Which solvable potential comes closest to a Coulomb potential with delayed screening in five dimensions?

In the continuum in five dimensions, H = −½∇² + V(r) in atomic units, with V(r) = −(1/r + 0.4)e^(−0.4r). With n radial nodes, bound the level (n = 0, ℓ = 0) by pointwise comparison with solvable potentials. Errors, in brackets, are relative to the binding energy.

Bounds are rounded outwards (lower ones down, upper ones up). Errors and the gap come from the printed numbers.

Let U be V plus the centrifugal term. If U − W ≥ c everywhere, min–max puts each level above c plus W's level, and U − W ≤ c puts it below. Each c is proved in interval arithmetic, for rounded parameters. Only some of the forms tried are listed. On each side the last is the best, leaving aside any that barely improves on a simpler one. Errors are measured from the middle of the node count's interval.

For n = 0, ℓ = 0, U = −(1/r + 0.4)e^(−0.4r) + 1/r², and a validated node count gives −0.01541 < E < −0.01540.
- The Eckart form, W = ½[s(s − 1)α²/sinh²(αr) − bα coth(αr)], has the level ½[−b²/(2n + 2s)² − α²(n + s)²] if b > 2α(n + s)². With α = 0.21, s = 2 and b = 2.49: W = 0.0441/sinh²(0.21r) − 0.26145 coth(0.21r) and U − W ≥ 0.26122, tightest at r ≈ 3.0 and ∞. Adding ½[−(2.49/4)² − 0.42²] ≈ −0.28195 gives E ≥ −0.0208 (35%).
- The Kratzer form, W = ½[s(s − 1)/r² − b/r], has the level ½[−b²/(2n + 2s)²]. With s = 2.01 and b = 2.13: W = 1.01505/r² − 1.065/r and U − W ≤ 0.13419, tightest at r ≈ 3.8. Adding ½[−(2.13/4.02)²] ≈ −0.14037 gives E ≤ −0.0061 (60%).
- Eckart, with α = 0.2, s = 2.14 and b = 2.78: W = 0.048792/sinh²(0.2r) − 0.278 coth(0.2r) and U − W ≤ 0.28853, tightest at r ≈ 5.4. Adding ½[−(2.78/4.28)² − 0.428²] ≈ −0.30254 gives E ≤ −0.0140 (9.1%).
The gap is 44%. This is how far the two best curves lie from U:
r | 1.5 | 2.8 | 5 | 8.4 | 14
probability inside r | 2% | 14% | 50% | 85% | 98%
Eckart, below | 0.0251 | 0.0002 | 0.0039 | 0.0067 | 0.0046
Eckart, above | 0.0013 | 0.0010 | 0.00004 | 0.0017 | 0.0058